Which solvable potential comes closest to a power plus a logarithm?

In the continuum in three dimensions, H = −∇² + V(r) (ħ = 1, mass ½), with V(r) = r² + ln r. With n radial nodes, bound the levels (n = 0, ℓ = 0), (n = 1, ℓ = 0), (n = 0, ℓ = 2) and (n = 1, ℓ = 1) by pointwise comparison with solvable potentials. Errors, in brackets, are relative to the kinetic energy.

Bounds are rounded outwards (lower ones down, upper ones up). Errors and the gap come from the printed numbers.

Let U be V plus the centrifugal term. If U − W ≥ c everywhere, min–max puts each level above c plus W's level, and U − W ≤ c puts it below. Each c is proved in interval arithmetic, for rounded parameters. Only some of the forms tried are listed. On each side the last is the best, leaving aside any that barely improves on a simpler one. Errors are measured from the middle of the node count's interval.

For n = 0, ℓ = 0, U = r² + ln r, and a validated node count gives 2.9712 < E < 2.9713, with a kinetic energy near 1.77.
- The Coulomb form, W = s(s − 1)/r² − b/r, has the level −b²/(2n + 2s)². With s = 1 and b = 2.26: W = −2.26/r and U − W ≥ 3.214, tightest at r ≈ 0.88. Adding −(2.26/2)² ≈ −1.277 gives E ≥ 1.93 (59%).
- The pseudoharmonic form, W = s(s − 1)/r² + b²r², has the level b(4n + 2s + 1). With s = 0.81 and b = 1: W = −0.1539/r² + r² and U − W ≥ −0.09, tightest at r ≈ 0.55. Adding 1·2.62 ≈ 2.620 gives E ≥ 2.53 (25%).
- The Pöschl–Teller form, W = α²s(s − 1)/sinh²(αr) − α²b(b + 1) sech²(αr), has the level −α²(b − s − 2n)² if b > s + 2n. With α = 0.38, s = 0.93 and b = 8.82: W = −0.00940044/sinh²(0.38r) − 12.50683056 sech²(0.38r) and U − W ≥ 11.866, tightest at r ≈ 0.42 and 1.5. Adding −(0.38·7.89)² ≈ −8.9892 gives E ≥ 2.876 (5.4%).
- From below, the search found no gain from moving s away from 1 in the Coulomb form.
- Oscillator, with s = 1 and b = 1.18: W = 1.3924r² and U − W ≤ −0.378, tightest at r ≈ 1.1. Adding 1.18·3 ≈ 3.540 gives E ≤ 3.17 (11%).
- From above, the search found no gain from moving s away from 1 in the oscillator form.
The gap is 17%. This is how far the two best curves lie from U:
r | 0.27 | 0.57 | 0.99 | 1.5 | 2.1
probability inside r | 2% | 15% | 50% | 85% | 98%
Pöschl–Teller, below | 0.164 | 0.032 | 0.059 | 0.001 | 0.309
oscillator, above | 0.960 | 0.312 | 0.017 | 0.099 | 0.611

For n = 1, ℓ = 0, U = r² + ln r, and a validated node count gives 7.335 < E < 7.336, with a kinetic energy near 3.76.
- Pseudoharmonic, with s = 0.81 and b = 1: W = −0.1539/r² + r² and U − W ≥ −0.09, tightest at r ≈ 0.55. Adding 1·6.62 ≈ 6.620 gives E ≥ 6.53 (21%).
- Pöschl–Teller, with α = 0.23, s = 0.94 and b = 22.9: W = −0.00298356/sinh²(0.23r) − 28.952699 sech²(0.23r) and U − W ≥ 28.282, tightest at r ≈ 0.36 and 2.2. Adding −(0.23·19.96)² ≈ −21.075 gives E ≥ 7.20 (3.6%).
- Oscillator, with s = 1 and b = 1.07: W = 1.1449r² and U − W ≤ 0.12, tightest at r ≈ 1.9. Adding 1.07·7 ≈ 7.490 gives E ≤ 7.61 (7.3%).

For n = 0, ℓ = 2, U = r² + ln r + 6/r², and a validated node count gives 7.5325 < E < 7.5326, with a kinetic energy near 3.76.
- Pseudoharmonic, with s = 2.76 and b = 1: W = 4.8576/r² + r² and U − W ≥ 0.9131, tightest at r ≈ 1.5. Adding 1·6.52 ≈ 6.5200 gives E ≥ 7.433 (2.6%).
- Pöschl–Teller, with α = 0.11, s = 2.91 and b = 89: W = 0.06725301/sinh²(0.11r) − 96.921 sech²(0.11r) and U − W ≥ 97.2011, tightest at r ≈ 1.3 and 2.3. Adding −(0.11·86.09)² ≈ −89.6790 gives E ≥ 7.522 (0.28%).
- Oscillator, with s = 3 and b = 1.07: W = 6/r² + 1.1449r² and U − W ≤ 0.1193, tightest at r ≈ 1.9. Adding 1.07·7 ≈ 7.4900 gives E ≤ 7.610 (2.1%).
- The trigonometric Rosen–Morse form, W = s(s − 1)α²/sin²(αr) − bα cot(αr), has the level −b²/(2n + 2s)² + α²(n + s)² inside a wall at π/α. With α = 0.68, s = 3.76 and b = 9: W = 4.79860224/sin²(0.68r) − 6.12 cot(0.68r) and U − W ≤ 2.5019, tightest at r ≈ 1.2 and 2.2. Adding 2.5568² − (9/7.52)² ≈ 5.1049 gives E ≤ 7.607 (2.0%).

For n = 1, ℓ = 1, U = r² + ln r + 2/r², and a validated node count gives 9.5369 < E < 9.5370, with a kinetic energy near 4.76.
- Pseudoharmonic, with s = 1.77 and b = 1: W = 1.3629/r² + r² and U − W ≥ 0.621, tightest at r ≈ 1.1. Adding 1·8.54 ≈ 8.540 gives E ≥ 9.16 (7.9%).
- Pöschl–Teller, with α = 0.13, s = 1.92 and b = 65.3: W = 0.02985216/sinh²(0.13r) − 73.166691 sech²(0.13r) and U − W ≥ 73.1648, tightest at r ≈ 2.5. Adding −(0.13·61.38)² ≈ −63.67082 gives E ≥ 9.493 (0.92%).
- Trigonometric Rosen–Morse, with α = 0.72, s = 2.7 and b = 7.41: W = 2.379456/sin²(0.72r) − 5.3352 cot(0.72r) and U − W ≤ 3.745, tightest at r ≈ 0.79 and 2.6. Adding 2.664² − (7.41/7.4)² ≈ 6.094 gives E ≤ 9.84 (6.4%).
- Oscillator, with s = 2 and b = 1.06: W = 2/r² + 1.1236r² and U − W ≤ 0.199, tightest at r ≈ 2.0. Adding 1.06·9 ≈ 9.540 gives E ≤ 9.74 (4.3%).

By these comparisons, the step from (n = 1, ℓ = 0) up to (n = 0, ℓ = 2) is between −0.09 and 0.41, which leaves their order open.